A wire network of seven cells at flux 2/5 per square

· 1 · ·
2 3 4 ·
5 6 6 7

Equal digits mark the unit squares of one cell, and thin wires follow the cells' outlines. With f = 2/5 flux quanta per square, bound the lowest eigenvalue λ of (−i d/ds − a)², where a is the vector potential along a wire and junctions are Kirchhoff. In a superconductor, λ sets the Little–Parks shift of Tc.

Bounds are rounded outwards (lower ones down, upper ones up). Percentages come from the printed bounds.

From the picture's lower left corner, the junctions are at A(1, 2), B(2, 2), C(0, 1), D(1, 1), E(2, 1), F(3, 1), G(1, 0), H(3, 0). A ring of length P whose flux is δ from an integer costs at least (2πδ/P)². Share out each wire's kinetic energy among rings:

cells enclosed | wires | P | flux | level | share | share×level ≥
1 | AB AB′ | 4 | 2/5 | π²/25 | 1/6 | 0.0657
2 | AC AD CD | 4 | 2/5 | π²/25 | 1/6 | 0.0657
3 | AB AD BE DE | 4 | 2/5 | π²/25 | 1/6 | 0.0657
4 | BE BF EF | 4 | 2/5 | π²/25 | 1/6 | 0.0657
5 | CD CG DG | 4 | 2/5 | π²/25 | 1/6 | 0.0657
7 | FH FH′ | 4 | 2/5 | π²/25 | 1/6 | 0.0657
3, 4, 6 | AB AD BF DG FH GH | 8 | 8/5 | π²/100 | 2/3 | 0.0657
5, 6, 7 | CD CG DE EF FH′ GH | 10 | 8/5 | 4π²/625 | 1/3 | 0.0210
1, 2, 3, 4 | AB′ AC BF CD DE EF | 10 | 8/5 | 4π²/625 | 1/6 | 0.0105
1, 2, 3, 5 | AB′ AC BE CG DE DG | 10 | 8/5 | 4π²/625 | 1/6 | 0.0105

No wire's shares may exceed 1 in all, and each wire collects share×level from every ring through it. The phase θ is for later.

wire | cells beside it | ℓ | θ = 2πf∫x dy | share used | cost per probability
AB | 1, 3 | 1 | 0 | 1 | 0.0657 + 0.0657 + 0.0657 = 0.1971
AB′ | 1 | 3 | −4π/5 | 1/2 | 0.0657 + 0.0105 + 0.0105 = 0.0867
AC | 2 | 2 | 0 | 1/2 | 0.0657 + 0.0105 + 0.0105 = 0.0867
AD | 2, 3 | 1 | −4π/5 | 1 | 0.0657 + 0.0657 + 0.0657 = 0.1971
BE | 3, 4 | 1 | −8π/5 | 1/2 | 0.0657 + 0.0657 + 0.0105 = 0.1419
BF | 4 | 2 | −12π/5 | 1 | 0.0657 + 0.0657 + 0.0105 = 0.1419
CD | 2, 5 | 1 | 0 | 5/6 | 0.0657 + 0.0657 + 0.0210 + 0.0105 = 0.1629
CG | 5 | 2 | 0 | 2/3 | 0.0657 + 0.0210 + 0.0105 = 0.0972
DE | 3, 6 | 1 | 0 | 5/6 | 0.0657 + 0.0210 + 0.0105 + 0.0105 = 0.1077
DG | 5, 6 | 1 | −4π/5 | 1 | 0.0657 + 0.0657 + 0.0105 = 0.1419
EF | 4, 6 | 1 | 0 | 2/3 | 0.0657 + 0.0210 + 0.0105 = 0.0972
FH | 6, 7 | 1 | −12π/5 | 5/6 | 0.0657 + 0.0657 = 0.1314
FH′ | 7 | 3 | −16π/5 | 1/2 | 0.0657 + 0.0210 = 0.0867
GH | 6 | 2 | 0 | 1 | 0.0657 + 0.0210 = 0.0867

The cheapest wire bounds the whole, so λ ≥ 0.0867, set by AB′, AC, FH′ and GH. From above, London's trial state has constant modulus. If its phase winds (0, 0, 1, 0, 0, 1, 0) times around the cells, its loop currents 2πj obey Kirchhoff's equations, with lengths as resistances and winding − flux as the source:

4j₁ − j₃ = −2/5
4j₂ − j₃ − j₅ = −2/5
−j₁ − j₂ + 4j₃ − j₄ − j₆ = 1 − 2/5
−j₃ + 4j₄ − j₆ = −2/5
−j₂ + 4j₅ − j₆ = −2/5
−j₃ − j₄ − j₅ + 6j₆ − j₇ = 1 − 4/5
−j₆ + 4j₇ = −2/5

Thus j ≈ (−0.0799, −0.1123, 0.0803, −0.0812, −0.1294, −0.0053, −0.1013), and Σj×(right side) ≈ 0.2488. Times 4π², over the total length 22, this gives λ ≤ 0.4465. The windings (0, 0, 1, 0, 1, 1, 0) give the next-lowest value, 0.4961.

Solving on each wire gives an exact count. The levels below k² number Σ⌊kℓ/π⌋ plus the negative pivots of the Hermitian matrix with diagonal Σ cot kℓ and off-diagonals −Σexp(iθ)/sin kℓ.

Here every kℓ is below π, so only the pivots count.

k | pivots, A to H | count
0.5905 | 3.19, 2.78, 1.89, 3.92, 2.73, 2.08, 1.30, 0.00047 | 0
0.5906 | 3.19, 2.78, 1.89, 3.92, 2.73, 2.07, 1.30, −0.0011 | 1

The count gives 0.34869 ≤ λ ≤ 0.34881. The rings reach 25% of that upper bound, and London's exceeds it by 28%.

The three methods at this and other fields:

flux f | rings' bound, best shares | λ | London's bound | windings
1/12 | 0.0412 | 0.0631 to 0.0632 | 0.0647 | (0, 0, 0, 0, 0, 0, 0)
1/6 | 0.0866 | 0.160 to 0.161 | 0.185 | (0, 0, 0, 0, 0, 1, 0)
1/4 | 0.123 | 0.235 to 0.236 | 0.280 | (0, 0, 0, 0, 0, 1, 0)
1/3 | 0.0937 | 0.289 to 0.290 | 0.384 | (0, 0, 1, 0, 0, 1, 0)
2/5 | 0.0884 | 0.34869 to 0.34881 | 0.447 | (0, 0, 1, 0, 0, 1, 0)
5/12 | 0.0885 | 0.359 to 0.360 | 0.476 | (0, 0, 1, 0, 0, 1, 0)
1/2 | 0.154 | 0.383 to 0.384 | 0.532 | (0, 0, 1, 0, 1, 1, 0)